Lower bounds from spin-reflection positivity for a C₁₂H₁₀ hydrocarbon with one square and one hexagon in the Pariser–Parr–Pople model

The molecule is C₁₂H₁₀, with the SMILES C=CC=C1C=CC2=C(C=C2)C1=C. Its 12 carbons, numbered in that order, have one π orbital each, and the 13 bonds are 1–2–…–10, 11–12, 4–11, 7–10 and 8–11. The Hamiltonian is H = −Σ tᵢⱼhᵢⱼ + U Σ nᵢ↑nᵢ↓ + Σ Vᵢⱼ(nᵢ − 1)(nⱼ − 1), where hᵢⱼ = Σσ (c†ᵢσ cⱼσ + h.c.) hops along a bond. The hopping tᵢⱼ is 2.6 eV on 1–2, 3–4, 5–6 and 11–12, 2.2 eV on 2–3, 4–5, 4–11, 6–7 and 8–11, and 2.4 eV on the other bonds, with U = 11.26 eV. The geometry is idealized as flat, with bonds of 1.4 Å, regular rings, radial bonds from the rings and 120° angles in the chains; 1–2–3–4 and 2–3–4–11 are trans. The last sum has each pair of atoms once. At r Å apart, Vᵢⱼ is Ohno's form U/√(1 + (Ur/14.4)²) rounded to 0.01 eV, which at the shortest distances gives 7.59 eV at 1.40 Å, 6.11 eV at 1.98 Å and 5.25 eV at 2.425 Å.

E(M) is the lowest energy of this finite lattice model with 12 π electrons and Sᶻ = M, that is, with total spin at least M. We certify these energies and the spin gap.

Bounds are rounded outwards (lower ones down, upper ones up), unless marked ≈. Differences and percentages come from the printed numbers, and errors marked < are rounded up.

Atoms 1, 3, 5, 7, 9 and 11 form one sublattice, against six in the other, and we start from half the difference, M = 0. Exchange particles and holes for the down spins, with a sign on one sublattice. A state becomes a 924×924 matrix W, indexed by the occupations a of six up electrons and b of six down holes. H acts as L(W) = TW + WT + D∘W, where T is the spinless hopping, ∘ multiplies entries, and D(a, b) = ½Σᵢⱼ Vᵢⱼ(aᵢ − bᵢ)(aⱼ − bⱼ) with Vᵢᵢ = 11.26 eV. Moving one electron from atom 1 to 2 costs D = 11.26 − 7.59 = 3.67 eV. The matrix V has no eigenvalue below 1.57 eV, so the cross term −a·Vb is minus a Gram matrix.

Replacing a Hermitian W by |W| can't raise that term and changes no other, so some lowest state has W₀ ⪰ 0 (Lieb). If W ≻ 0 and L(W) ⪰ eW, then E(0) tr(W₀W) = tr(W₀L(W)) ≥ e tr(W₀W). This matrix form of Barta's bound needs only 924×924 factorizations for 853,776 amplitudes. The Hückel levels are ±5.7395, ±4.4279, ±3.2008, ±3.1058, ±1.3566 and 0 (twice) eV. W = 1 has L(W) = 2T, so the lowest six give e ≈ 2×(−17.8306) = −35.6612 eV. The best determinant found gives −24.31039 eV and a converged Lanczos vector −25.79212 eV. Errors below are measured from the latter, as shares of the correlation energy between the two, 1.48173 eV.

The matrix exp(−βT) is a projected spin-density-wave state, and multiplying its entries by exp(−gD), a Jastrow factor, keeps it positive (β and g are in 1/eV). With tr W² = 1 and δ = 10⁻⁷ added to the diagonal, the largest e and the Rayleigh quotient bracket E(0) (a dash is below −100):

β | g = 0 | g = 0.02 | g = 0.05 | g = 0.07 | g = 0.1
0.3 | [−39, −23.6] | [−28.6, −23.4] | [−27.7, −22.8] | [−28.0, −22.2] | [−28.5, −21.2]
0.5 | [–, −24.5] | [−75, −24.92] | [−29.8, −25.06] | [−26.9, −24.94] | [−27.5, −24.4]
0.7 | [–, −24.2] | [–, −24.88] | [−44, −25.38] | [−29.4, −25.47] | [−27.8, −25.31]
1.5 | [–, −23.4] | [–, −24.3] | [−72, −25.15] | [−54, −25.44] | [−42, −25.55]
3 | [–, −23.1] | [–, −24.0] | [–, −24.98] | [–, −25.31] | [−93, −25.47]
10 | [–, −23.1] | [–, −24.0] | [–, −24.95] | [–, −25.29] | [–, −25.46]

The best lower bound here, at β = 0.5 and g = 0.07, errs by 75%, and the best upper bound, at β = 1.5 and g = 0.1, by 16%. The latter state's own lower bound is worse than that of W = 1. Lanczos vectors grown from W = 1 needn't be positive, so δ is tuned for their lower bounds.

steps | least eigenvalue of W | δ | E(0) ≥ | error | E(0) ≤ | error
4 | −0.03 | 0.1 | −30.72 | 333% | −20.760 | 340%
8 | −0.009 | 0.03 | −27.45 | 112% | −25.262 | 36%
12 | −0.003 | 0.1 | −29.03 | 219% | −25.712 | 5.4%
16 | −0.001 | 0.01 | −28.37 | 174% | −25.7834 | 0.59%
24 | −10⁻⁴ | 0.001 | −26.15 | 24% | −25.79182 | 0.020%
32 | −3×10⁻⁵ | 3×10⁻⁴ | −25.91 | 8.0% | −25.79210 | 0.0013%
48 | −7×10⁻⁷ | 10⁻⁵ | −25.7985 | 0.43% | −25.79212 | <0.0007%

After 109 Lanczos steps, W's eigenvalues begin 0.692, 0.592, 0.181, 0.146 and 0.126, and four of the 924 are below 10⁻⁷. With δ = 10⁻⁹ it proves −25.79213 ≤ E(0) ≤ −25.79212 eV, in 15 s. Other sectors go the same way.

M | size of W | free electrons | E(M) ≥ | E(M) ≤ | E(M) − E(M − 1)
0 | 924 | −35.6612 | −25.7922 | −25.7921 | –
1 | 792 | −35.6612 | −25.4974 | −25.4973 | [0.2947, 0.2949]
2 | 495 | −32.9480 | −23.4521 | −23.4520 | [2.0452, 2.0454]
3 | 220 | −26.7364 | −18.9218 | −18.9217 | [4.5302, 4.5304]
4 | 66 | −20.3348 | −14.2534 | −14.2533 | [4.6683, 4.6685]
5 | 12 | −11.4790 | −7.8587 | −7.8586 | [6.3946, 6.3948]
6 | 1 | 0.0000 | 0.0000 | 0.0000 | [7.8586, 7.8587]

So the ground state is a singlet, and the lowest state of higher spin is 0.2947 to 0.2949 eV above it, against 0.0000 eV for free electrons.